Stretching zero-point energy of 2-fluoropropene

Consider the 8 bonds of 2-fluoropropene (SMILES C=C(C)F), leaving out all other motion: 1 is C–F (1.350 Å, a = 2.08 Å⁻¹); 2 is C–C (1.333 Å, a = 1.85 Å⁻¹); 3 is C–C (1.492 Å, a = 1.78 Å⁻¹); 4 is C–H (1.090 Å, a = 1.91 Å⁻¹); 5 is C–H (1.091 Å, a = 1.9 Å⁻¹); 6 and 7 are C–H (1.103 Å, a = 1.94 Å⁻¹); 8 is C–H (1.098 Å, a = 1.92 Å⁻¹). With Δrᵢ a bond's extension and aᵢ its Morse parameter, let xᵢ = aᵢΔrᵢ ∈ ℝ, pᵢ = −i∂/∂xᵢ and yᵢ = 1 − exp(−xᵢ). Wilson's kinetic matrix and B3LYP/def2-SVP force constants, rounded and without couplings under 0.4%, give symmetric matrices g and f. In cm⁻¹, H = p·gp + y·fy, with

p·gp = 9.92p₁² + 9.62p₂² + 8.9p₃² + 66.1p₄² + 65.5p₅² + 68.2(p₆² + p₇²) + 66.8p₈² − 5.3p₁p₂ − 3.9p₁p₃ − 5.8p₂p₃ − 5(p₂p₄ + p₂p₅) − 3.4(p₃p₆ + p₃p₇ + p₆p₈ + p₇p₈) − 3.5p₃p₈ − 4.9p₄p₅ − 3.1p₆p₇,
y·fy = 36900y₁² + 73400y₂² + 39700y₃² + 39600y₄² + 39800y₅² + 35000(y₆² + y₇²) + 37000y₈² + 7700y₁y₂ + 5100y₁y₃ + 3900y₂y₃ + 1500(y₃y₆ + y₃y₇) + 460y₆y₇.

Bound its lowest eigenvalue E. All claims are about this model, not about experiment.

Bounds, including any figure marked "at least", are rounded outwards (lower ones down, upper ones up); within lower bounds, ε and d·η/2 are rounded up, and the bonds' energies down. The percentages below come from the printed numbers.

Uncoupled, each bond would be a Morse oscillator with energy √(gᵢᵢfᵢᵢ) − gᵢᵢ/4, in all 602.539 + 837.897 + 592.191 + 1601.363 + 1598.215 + 2·1527.942 + 1555.432 = 9843.521. Since |2gᵢⱼpᵢpⱼ| ≤ ε(gᵢᵢpᵢ² + gⱼⱼpⱼ²) for ε = |gᵢⱼ|/√(gᵢᵢgⱼⱼ), and likewise for f, paying for the cross terms leaves the shares (0.52, 0.214, 0.266, 0.862, 0.862, 0.881, 0.881, 0.876) of the gᵢᵢ and (0.859, 0.889, 0.854, 1, 1, 0.972, 0.972, 1) of the fᵢᵢ. So E ≥ 403.06 + 366 + 282.71 + 1487.86 + 1484.93 + 2·1414.68 + 1456.8 = 8310.72, and with one quantum in bond 3 the next level is at least 8872.6.

Completing a square with any vector field F(x) gives p·gp ≥ div F − F·g⁻¹F. Take F = N(y − η) for a matrix N with diagonal d, so that div F = Σdᵢ(1 − yᵢ), and put η = f⁻¹d/2. What remains is a quadratic form, and

E ≥ tr N − d·η/2 whenever f − Nᵀg⁻¹N ⪰ 0.

For N = diag(416, 478.5, 322.6, 1506.6, 1503, 1468.4, 1468.4, 1479.6) that matrix has the pivots 15800, 40100, 22700, 3990, 2440, 2710, 2230, 3.71, and E ≥ 8643.1 − 76.05. The choice N = √(gf) makes the matrix vanish. Its trace is half the sum of the harmonic frequencies 927.3, 1269.5, 1720.9, 3035.3, 3114.6, 3173.1, 3184.1, 3292.2, which before their rounding is at least 9858.48. It has d = (584.00, 815.95, 568.72, 1616.59, 1613.28, 1544.20, 1544.20, 1571.54) and η = (0.00700, 0.00504, 0.00564, 0.0204, 0.0203, 0.0218, 0.0218, 0.0212), whose unrounded values give d·η/2 ≤ 88.90.

From above, take the product of exp(−bᵢ(1 − mᵢ)xᵢ + bᵢyᵢ), with b = (60.99, 87.35, 66.79, 24.48, 24.65, 22.65, 22.65, 23.53) and means ⟨y⟩ = m = (0.00725, 0.00519, 0.00594, 0.0204, 0.0203, 0.0218, 0.0218, 0.0212). Its energy is 4877.49 (kinetic) + 4878.09 (variances) + 89.33 (m·fm). Ritz's method multiplies it by polynomials in y. Each distance below is to the best opposite bound, 9769.58 or 9769.85, relative to the anharmonic correction 88.90.

method | bound | distance | time
N diagonal | ≥ 8567.05 | 1350% | 40 ms
N on bonds that meet (32 entries) | ≥ 9764.6 | 5.9% | 50 ms
N full (64 entries) | ≥ 9769.58 | 0.30% | 20 ms
degree 0 (1 function) | ≤ 9845.0 | 85% | 50 ms
degree 2 (45 functions) | ≤ 9774.9 | 6.0% | 60 ms
degree 4 (495 functions) | ≤ 9770.20 | 0.70% | 100 ms
degree 6 (3003 functions) | ≤ 9769.85 | 0.30% | 300 ms

Temple's inequality cannot start, since 8872.6 is 897 below the trial energy. So 9769.58 ≤ E ≤ 9769.85 for 2-fluoropropene, and the uncoupled value is too high by at least 73.

Forcing some entries of N to zero, and maximizing its trace again, shows what the 5 kinds of pair with the largest |NᵢⱼNⱼᵢ| are worth; the loss is the fall in the lower bound. Couplings are relative to the geometric mean of the diagonal, and the correlation of the y's is the Ritz state's.

pairs | bonds | in g | in f | correlation | loss
(2,3) | C–C, C–C | −0.313 | 0.036 | −0.181 | 210
(1,2) | C–F, C–C | −0.271 | 0.074 | −0.179 | 160
(1,3) | C–F, C–C | −0.208 | 0.067 | −0.154 | 110
(2,5) | C–C, C–H | −0.100 | 0 | −0.049 | 89
(2,4) | C–C, C–H | −0.099 | 0 | −0.049 | 89

For other masses, recalculate the full N, and the Ritz value at degree 6 with b and m adapted to the new g. A deuteron on bond 4 makes g₄₄ = 35.61 and 9344.27 ≤ E ≤ 9344.55. A deuteron on bond 5 makes g₅₅ = 35.33 and 9345.78 ≤ E ≤ 9346.06. A deuteron on bond 6 makes g₆₆ = 36.75 and 9365.16 ≤ E ≤ 9365.44. A deuteron on bond 8 makes g₈₈ = 35.99 and 9357.85 ≤ E ≤ 9358.13. In this model deuterium therefore prefers bond 4 (C–H), by at least 1.2 cm⁻¹.

Gaps and ratios use the printed bounds unless stated. Intermediate decimals and uncertified values are each rounded from full precision. The final lower bound is that of the full N, kept to eight decimals.